BC₃²²⁺ as an irregular planar cluster: a lower bound from the local energy of a combination of Slater functions

An electron moves around these fixed nuclei, with positions (x, y, z) in bohr:
  1: charge 5 at (0.13, 0.26, 0)
  2: charge 6 at (−0.01, 0.01, 0)
  3: charge 6 at (−0.32, −0.02, 0)
  4: charge 6 at (0.27, −0.14, 0)
E is the ground-state energy. In atomic units, without the constant repulsion between the nuclei, H = −∇²/2 + V, where V is the sum over the nuclei of −(charge)/(distance from the nucleus). Write Δ for ∇².
A variational calculation with many Gaussians gives E ≈ −73.28 (computed). The task is to prove a lower bound without a basis set.

Terms that are alike share a coefficient, and are written as sums:
  Σ is over all the nuclei
  Σ_C is over nucleus 3
  Σ_D is over nucleus 4
  Σ_K is over the pair (1, 2), 0.29 apart
  Σ_L is over the pair (2, 3), 0.31 apart
  Σ_M is over the pair (2, 4), 0.32 apart
  Σ_N is over the pair (1, 4), 0.42 apart
  Σ_T is over the triple (1, 2, 4)
Inside a sum, a, b and d are the electron's distances from the first, second and third nucleus. So |∇a| = 1 and Δa = 2/a, and c = ∇a·∇b is the cosine of the angle between the directions to the two nuclei. Also r² = x² + y² + z².

For a positive function P, which may have cusps but no kink across a surface, the local energy of φ = P is
  W = Hφ/φ = V − ΔP/(2P).
For any state ψ, integration by parts gives ⟨ψ|H − W|ψ⟩ = ∫|∇ψ − ψ∇φ/φ|²/2 ≥ 0, so E ≥ inf W (Barta's inequality). If P is a linear combination of fixed functions, W ≥ a given bound is one linear constraint on the coefficients for each point, so the best bound comes from linear programs, and needs no integrals. Only a few constraints are active. Adding a multiple of f to P changes W at the rate ((V − W)f − Δf/2)/P. The sum of these rates, weighted by the active constraints' Lagrange multipliers, is the rate at which the best bound starts to change, so it gives the coefficient's sign. The exception is an f that outgrows P far away, as a negative coefficient would then make P negative. Limits are for ε → 0⁺. Where W diverges, the constraint is that its leading coefficient is not negative, and the rates are those of that coefficient. The rates use the printed coefficients. Multipliers and optimized values are only computed. The multipliers add up to 1, apart from those where W diverges, and negligible ones are left out. “Proved” means that P > 0 and W ≥ the bound were verified for all configurations by interval arithmetic on boxes, with 1/r as a coordinate far away, and with each pole bounded through its coefficient. Proved bounds are rounded down, and the gaps and their percentages come from the bounds and E as printed.

Far away, W tends to −k²/2 if P falls off as exp(−kr), so the bound can only approach E if k ≤ √(−2E) ≈ 12.1. Start with equal orbitals on all the nuclei, P = Σ(exp(−11a)). At a nucleus, W has a pole with coefficient 11/P minus the charge. For one nucleus of each kind:
  nucleus 1: P ≈ 1.055, coefficient 5.427
  nucleus 2: P ≈ 1.106, coefficient 3.946
  nucleus 3: P ≈ 1.037, coefficient 4.608
  nucleus 4: P ≈ 1.041, coefficient 4.567
No pole is negative, and E ≥ −103 is proved, which leaves a gap of 30 to the computed E. W is lowest at (0.16, 0.04, 0), 0.17 from nucleus 2, which is constraint (1).

Each new term comes from a scan of simple ones, with exponents and constants sized from the variational calculation. Every candidate in turn is added, with all the coefficients roughly optimized, and is set aside if that fails or makes them very large. One of the rest is picked by how close its bound comes to the computed E, with a penalty for a long formula. The other candidates shown are sampled afterwards, favouring those that gain, but leaving out any that beat it or nearly tie. Pairs of the candidates shown are tried too, though some may be skipped. A pair is kept only if it looks clearly better than those tried that include the term picked and have no tiny coefficient. The search also tries dropping a term that it added earlier. These tries are reported only when they are adopted.

Round 1. About 150 candidates are tried for a term βf, including these:
  f = Σ_N((a + b)² exp(−5.5a − 5.5b)), Δf = Σ_N((4(a + b)/a − 11(a + b)²/a + 4(a + b)/b − 11(a + b)²/b + 4(1 + c) − 44(1 + c)(a + b) + 60.5(1 + c)(a + b)²) exp(−5.5a − 5.5b)). It outgrows P far away, so β ≥ 0.
  f = exp(−11√(0.1 + r²)), Δf = (121r²/(0.1 + r²) + 11r²/((0.1 + r²)√(0.1 + r²)) − 33/√(0.1 + r²)) exp(−11√(0.1 + r²)).
  f = Σ_K(exp(−8.8a − 2.2b)), Δf = Σ_K((−17.6/a − 4.4/b + 4.84(17 + 8c)) exp(−8.8a − 2.2b)).
  f = Σ_K((b − a) exp(−11b)), Δf = Σ_K((−2/a + 2/b − 44 + 22a/b − 121a + 121b + 22c) exp(−11b)).
With all the coefficients optimized again:
  f | rate at (1) | best β | bound
  Σ_N((a + b)² exp(−5.5a − 5.5b)) | 0.68 | 20 | −97.7
  exp(−11√(0.1 + r²)) | 2.0 | 21 | −86.7
  Σ_K(exp(−8.8a − 2.2b)) | 4.7 | 0.80 | −101.4
  Σ_K((b − a) exp(−11b)) | 4.3 | 1.1 | −98.6
Keep exp(−11√(0.1 + r²)), so that P = Σ(exp(−11a)) + β exp(−11√(0.1 + r²)).
With β = 20, E ≥ −86.8 is proved, which leaves a gap of 14.

Round 2. About 150 candidates are tried for a term γf, including these:
  f = Σ_L((a + b)² exp(−5.5a − 5.5b)), Δf = Σ_L((4(a + b)/a − 11(a + b)²/a + 4(a + b)/b − 11(a + b)²/b + 4(1 + c) − 44(1 + c)(a + b) + 60.5(1 + c)(a + b)²) exp(−5.5a − 5.5b)). It outgrows P far away, so γ ≥ 0.
  f = Σ_N(exp(−10a − 10b)), Δf = Σ_N((−20/a − 20/b + 200 + 200c) exp(−10a − 10b)).
  f = z² exp(−11√(0.1 + r²))/(0.1 + r²), Δf = (2/(0.1 + r²) − 77z²/((0.1 + r²)√(0.1 + r²)) − 14z²/(0.1 + r²)² + 121r²z²/(0.1 + r²)² + 55r²z²/((0.1 + r²)²√(0.1 + r²)) + 8r²z²/(0.1 + r²)³) exp(−11√(0.1 + r²)).
  f = Σ_N((b − a) exp(−11b)), Δf = Σ_N((−2/a + 2/b − 44 + 22a/b − 121a + 121b + 22c) exp(−11b)).
  f = Σ_K(b² exp(−11a)), Δf = Σ_K((6 − 22b²/a + 121b² − 44bc) exp(−11a)). It outgrows P far away, so γ ≥ 0.
With all the coefficients optimized again:
  f | best γ | bound
  Σ_L((a + b)² exp(−5.5a − 5.5b)) | no gain (meaning under about 1% of what is left to gain)
  Σ_N(exp(−10a − 10b)) | 1.9 | −85.7
  z² exp(−11√(0.1 + r²))/(0.1 + r²) | −16 | −84.1
  Σ_N((b − a) exp(−11b)) | 1.2 | −85.6
  Σ_K(b² exp(−11a)) | no gain
Keep z² exp(−11√(0.1 + r²))/(0.1 + r²), so that P = Σ(exp(−11a)) + β exp(−11√(0.1 + r²)) + γz² exp(−11√(0.1 + r²))/(0.1 + r²).
With γ = −15 and β = 20, E ≥ −84.3 is proved, which leaves a gap of 11.

Round 3. About 150 candidates are tried for a term δf, including these:
  f = Σ_L(exp(−8.8a − 2.2b)), Δf = Σ_L((−17.6/a − 4.4/b + 4.84(17 + 8c)) exp(−8.8a − 2.2b)).
  f = Σ_D(exp(−20a)), Δf = Σ_D((400 − 40/a) exp(−20a)).
  f = Σ_T(exp(−3.7a − 3.7b − 3.7d)).
  f = x exp(−20√(0.03 + r²)), Δf = (400r²x/(0.03 + r²) + 20r²x/((0.03 + r²)√(0.03 + r²)) − 100x/√(0.03 + r²)) exp(−20√(0.03 + r²)).
  f = Σ_N((b − a) exp(−11b)).
With all the coefficients optimized again:
  f | best δ | bound
  Σ_L(exp(−8.8a − 2.2b)) | −0.22 | −83.9
  Σ_D(exp(−20a)) | −0.27 | −83.1
  Σ_T(exp(−3.7a − 3.7b − 3.7d)) | 0.29 | −83.1
  x exp(−20√(0.03 + r²)) | 19 | −83.6
  Σ_N((b − a) exp(−11b)) | 1.2 | −82.9
Some of their pairs, including the one that looked best, as δf + ηg:
  f | g | best δ, η | bound
  Σ_L(exp(−8.8a − 2.2b)) | x exp(−20√(0.03 + r²)) | 0.0089, 20 | −83.6
  Σ_T(exp(−3.7a − 3.7b − 3.7d)) | x exp(−20√(0.03 + r²)) | 0.49, −11 | −83.0
  Σ_D(exp(−20a)) | Σ_N((b − a) exp(−11b)) | 0.0026, 1.2 | −82.9
  Σ_L(exp(−8.8a − 2.2b)) | Σ_T(exp(−3.7a − 3.7b − 3.7d)) | 2.3, 3.8 | −80.8
Keep Σ_L(exp(−8.8a − 2.2b)) and Σ_T(exp(−3.7a − 3.7b − 3.7d)), so that P = Σ(exp(−11a)) + β exp(−11√(0.1 + r²)) + γz² exp(−11√(0.1 + r²))/(0.1 + r²) + δ Σ_L(exp(−8.8a − 2.2b)) + η Σ_T(exp(−3.7a − 3.7b − 3.7d)).
With η = 4, δ = 2.4, γ = −12 and β = 17, E ≥ −80.9 is proved, which leaves a gap of 7.6.
At the optimum, the active constraints are:
  (1) (−0.2303, 0.0439, 0.0001), 0.11 from nucleus 3: multiplier 0.76
  (2) (0.01, 0.2, 0), 0.13 from nucleus 1: multiplier 0.15
  (3) (−0.01, 0.01, 0.35), 0.35 from nucleus 2: multiplier 0.09

Round 4. So far k = 11. Try other values in P = Σ(exp(−ka)) + β exp(−k√(0.1 + r²)) + γz² exp(−k√(0.1 + r²))/(0.1 + r²) + δ Σ_L(exp(−0.8ka − 0.2kb)) + η Σ_T(exp(−ka/3 − kb/3 − kd/3)), with k/3 rounded up to two digits, optimizing the coefficients for each:
  k = 8.7: −79.9
  k = 9.6: −79.8
  k = 10: −79.9
  k = 11: −80.8
  k = 12: −82.6
Keep k = 9.6, so that P = Σ(exp(−9.6a)) + β exp(−9.6√(0.1 + r²)) + γz² exp(−9.6√(0.1 + r²))/(0.1 + r²) + δ Σ_L(exp(−7.68a − 1.92b)) + η Σ_T(exp(−3.2a − 3.2b − 3.2d)).
With η = 5, δ = 3, γ = −7 and β = 2, E ≥ −79.9 is proved, which leaves a gap of 6.6.
At the optimum, the active constraints are:
  (1) (−0.23, 0.01, 0), 0.095 from nucleus 3: multiplier 0.47
  (2) (0.01, 0.17, 0), 0.15 from nucleus 1: multiplier 0.42
  (3) (−0.01, −0.01, 0.26), 0.26 from nucleus 2: multiplier 0.11

Round 5. About 150 candidates are tried for a term ζf, including these:
  f = Σ_N((a² − b²) exp(−20a)), Δf = Σ_N((−120a + 40b²/a + 400a² − 400b² + 80bc) exp(−20a)).
  f = Σ_M((a − b) exp(−9.6a)), Δf = Σ_M((2/a − 19.2(a − b)/a − 2/b + 19.2(c − 1) + 92.16(a − b)) exp(−9.6a)).
  f = Σ_N(exp(−9.6b)/(0.2 + a)), Δf = Σ_N((−19.2/(b(0.2 + a)) + 92.16/(0.2 + a) − 2/(a(0.2 + a)²) + 19.2c/(0.2 + a)² + 2/(0.2 + a)³) exp(−9.6b)).
  f = Σ_N(exp(−7.68a − 1.92b)), Δf = Σ_N((−15.36/a − 3.84/b + 3.6864(17 + 8c)) exp(−7.68a − 1.92b)).
  f = Σ_L(exp(−4.8a − 9.6b)), Δf = Σ_L((−9.6/a − 19.2/b + 23.04(5 + 4c)) exp(−4.8a − 9.6b)).
  f = Σ_M(exp(−7.68a − 1.92b)), Δf = Σ_M((−15.36/a − 3.84/b + 3.6864(17 + 8c)) exp(−7.68a − 1.92b)).
  f = Σ_C(a² exp(−9.6a)), Δf = Σ_C((6 − 57.6a + 92.16a²) exp(−9.6a)). It outgrows P far away, so ζ ≥ 0.
With all the coefficients optimized again:
  f | rates at (1), (2), (3) | weighted sum | best ζ | bound
  Σ_N((a² − b²) exp(−20a)) | 0.0026, 0.59, 0.0064 | 0.25 | 0.96 | −79.7
  Σ_M((a − b) exp(−9.6a)) | 0.90, 0.18, 0.27 | 0.53 | 1.4 | −79.2
  Σ_N(exp(−9.6b)/(0.2 + a)) | −0.62, −1.4, −0.98 | −0.99 | no gain
  Σ_N(exp(−7.68a − 1.92b)) | −0.57, 0.25, 0.021 | −0.16 | no gain
  Σ_L(exp(−4.8a − 9.6b)) | 9.0, −0.42, −0.37 | 4.0 | 0.62 | −78.2
  Σ_M(exp(−7.68a − 1.92b)) | −2.3, −0.92, 1.1 | −1.3 | −0.52 | −79.5
  Σ_C(a² exp(−9.6a)) | −0.34, −0.031, 0.15 | −0.16 | no gain
Keep Σ_L(exp(−4.8a − 9.6b)), so that P = Σ(exp(−9.6a)) + β exp(−9.6√(0.1 + r²)) + γz² exp(−9.6√(0.1 + r²))/(0.1 + r²) + δ Σ_L(exp(−7.68a − 1.92b)) + η Σ_T(exp(−3.2a − 3.2b − 3.2d)) + ζ Σ_L(exp(−4.8a − 9.6b)).
With ζ = 0.6, η = 7, δ = 2.6, γ = −7.6 and β = 4, E ≥ −78.4 is proved, which leaves a gap of 5.1.

So far, P = Σ(exp(−9.6a)) + 4 exp(−9.6√(0.1 + r²)) − 7.6z² exp(−9.6√(0.1 + r²))/(0.1 + r²) + 2.6 Σ_L(exp(−7.68a − 1.92b)) + 7 Σ_T(exp(−3.2a − 3.2b − 3.2d)) + 0.6 Σ_L(exp(−4.8a − 9.6b))
gives E ≥ −78.4. The gap is 7.0% of the binding energy, −E.

The search went further. Those steps are left out, as each gained little or was not proved, but they did lead to a better bound. The best one proved is E ≥ −77.8, which leaves a gap of 4.5, and comes from
  P = Σ(exp(−9.6a)) + 4 exp(−9.6√(0.1 + r²)) − 7z² exp(−9.6√(0.1 + r²))/(0.1 + r²) + 2.3 Σ_L(exp(−7.68a − 1.92b)) + 7 Σ_T(exp(−3.2a − 3.2b − 3.2d)) + 0.8 Σ_L(exp(−4.8a − 9.6b)) − 2 Σ_N(exp(−9.6a − 4.8b)).